Magnetization steps of spins 3/2 on an open chain of 11

All 11 sites have spin s = 3/2. H = Σ J Sᵢ·Sⱼ over 10 bonds:
J = 1 on 1–2, 2–3, 3–4, 4–5, 5–6, 6–7, 7–8, 8–9, 9–10, 10–11
Bound the lowest energy E(S) of each total spin. With M the total Sᶻ, which M are provably the ground state's in H − hM?

Bounds on E(S) are rounded outwards (lower ones down, upper ones up), and the largest ε is rounded up. Gaps, steps and percentages come from the printed numbers.

The polarized state has E(33/2) = 10×2.25 = 22.5. A magnon Σ uᵢS⁻ᵢ lowers this by ε if εuᵢ = Σⱼ J sⱼ(uᵢ − uⱼ). Here Σⱼ J sⱼ is 1.5 on {1,11} and 3 on {2…10}, which leads to ε(ε⁵ − (27/2)ε⁴ + 63ε³ − (945/8)ε² + (1215/16)ε − 243/32)(ε⁵ − (33/2)ε⁴ + 99ε³ − (2079/8)ε² + (4455/16)ε − 2673/32) = 0. The largest ε is just under 5.8785. With each spin split into 2s spins 1/2, magnons are bosons whose hard cores and SᶻSᶻ repulsion (J > 0) only raise the energy, so E(33/2 − k) ≥ 22.5 − 5.8785k, and ε is the saturation field.

For S = 11/2, split H − 2M into solvable pieces, whose minima add up to a lower bound. S(A) sums the spins on the sites A, and a ⊗ b → c gives the sizes of two spins and of their sum. M′ is a piece's own M:
  0.5 S₁·S₂ − M′ is least at 3/2 ⊗ 3/2 → 1: 0.5×(−2.75) − 1×1 = −2.375; likewise S₁₀·S₁₁
  0.5 S₃·S₄ − M′ is least at 3/2 ⊗ 3/2 → 1: 0.5×(−2.75) − 1×1 = −2.375; likewise S₈·S₉
  S₄·S₅ − M′ is least at 3/2 ⊗ 3/2 → 0: −3.75 − 1×0 = −3.75; likewise S₇·S₈
  S₅·S₆ − M′ is least at 3/2 ⊗ 3/2 → 0: −3.75 − 1×0 = −3.75; likewise S₆·S₇
  0.5 S₂·S(1,3) − M′ is least at 3/2 ⊗ 3 → 3/2: 0.5×(−6) − 1×(3/2) = −4.5; likewise S₁₀·S(9,11)
  0.5 S₃·S(2,4) is least at 3/2 ⊗ 3 → 3/2: 0.5×(−6) = −3; likewise S₉·S(8,10)
Bonds in several pieces get their full J: 2×0.5 = 1 on 1–2, 2–3, 3–4 (and bonds equivalent by symmetry). The pieces' fields total 2×1 = 2 on every site. The sum is −2×2.375 − 2×2.375 − 2×3.75 − 2×3.75 − 2×4.5 − 2×3 = −39.5, so at M = S, E(S) ≥ −39.5 + 2S.

A moment bound minimizes ⟨H⟩ requiring only ⟨O†O⟩ ≥ 0 for spin polynomials O of a given degree (at degree 3, scalars and vectors on connected sites), and that S² acts as S(S+1) in the moments used. From degree 2 it also uses two facts about a sector's lowest state: ⟨[H, Sᵢ·Sⱼ×Sₖ]⟩ = 0, and ⟨[O, [H, O]]⟩ ≥ 0 for O = Σ c Sᵢ·Sⱼ. At S = 11/2 the sizes are 30 (<0.1 s), 820 (1 s) and 1322 (2 s) moments. Certified bounds on E(S), with the pieces retuned for each S:
S | multiplets | magnons ≥ | pieces ≥ | degree 1 ≥ | degree 2 ≥ | degree 3 ≥ | trial ≤
31/2 | 10 | 16.621 | 16.500 | 3.302 | 16.377 | 16.616 | 16.622
29/2 | 55 | 10.743 | 10.500 | −1.908 | 10.688 | 10.983 | 11.042
27/2 | 220 | 4.864 | 4.500 | −6.750 | 5.404 | 5.726 | 5.833
25/2 | 704 | −1.014 | −1.500 | −11.229 | 0.508 | 0.856 | 0.995
23/2 | 1892 | −6.893 | −6.786 | −15.349 | −4.007 | −3.643 | −3.481
21/2 | 4400 | −12.771 | −11.286 | −19.115 | −8.150 | −7.779 | −7.601
19/2 | 9020 | −18.650 | −15.500 | −22.529 | −11.925 | −11.557 | −11.366
17/2 | 16,500 | −24.528 | −19.500 | −25.595 | −15.337 | −14.979 | −14.778
15/2 | 27,148 | −30.407 | −23.500 | −28.312 | −18.390 | −18.048 | −17.841
13/2 | 40,348 | −36.285 | −26.300 | −30.684 | −21.083 | −20.766 | −20.556
11/2 | 54,220 | −42.164 | −28.500 | −32.712 | −23.414 | −23.129 | −22.921
9/2 | 65,680 | −48.042 | −30.000 | −34.399 | −25.373 | −25.129 | −24.932
7/2 | 71,060 | −53.921 | −30.000 | −35.752 | −26.944 | −26.752 | −26.574
5/2 | 67,232 | −59.799 | −30.000 | −36.781 | −28.115 | −27.977 | −27.840
3/2 | 52,844 | −65.678 | −30.000 | −37.501 | −28.863 | −28.767 | −28.727
1/2 | 29,150 | −71.556 | −30.000 | −36.872 | −28.600 | −28.491 | −28.400

Relative to the spectrum's width, about 22.5 + 28.727 = 51.227, the worst gaps to the trial energies are 84% for magnons (at S = 1/2), 11% for pieces (at S = 13/2), 26% for degree 1 (at S = 31/2), 1.1% for degree 2 (at S = 17/2) and 0.41% for degree 3 (at S = 13/2).

M = S is lowest wherever its trial energy − hS is below the lower bound − hS′ of every other spin S′. That proves these steps below saturation:
  M = 3/2 between h = 0 and −27.977 + 28.727 = 0.75
  M = 5/2 between h = −27.84 + 28.767 = 0.927 and −26.752 + 27.84 = 1.088
  M = 7/2 between h = −26.574 + 27.977 = 1.403 and −25.129 + 26.574 = 1.445
  M = 21/2 between h = −7.601 + 11.557 = 3.956 and −3.643 + 7.601 = 3.958
  M = 23/2 between h = −3.481 + 7.779 = 4.298 and 0.856 + 3.481 = 4.337
  M = 25/2 between h = 0.995 + 3.643 = 4.638 and 5.726 − 0.995 = 4.731
  M = 27/2 between h = 5.833 − 0.856 = 4.977 and 10.983 − 5.833 = 5.15
  M = 29/2 between h = 11.042 − 5.726 = 5.316 and 16.621 − 11.042 = 5.579
  M = 31/2 between h = 16.622 − 10.983 = 5.639 and 22.5 − 16.622 = 5.878
The widest of these, at 1/11 of the full M, spans 13% of the saturation field. With the upper and lower bounds swapped, the same test shows that S = 1/2 is never lowest at any h ≥ 0. The table leaves M = 9/2, 11/2, 13/2, 15/2, 17/2 and 19/2 undecided. The graph is bipartite, so Lieb–Mattis gives S = 3/2 at h = 0 without any numerics.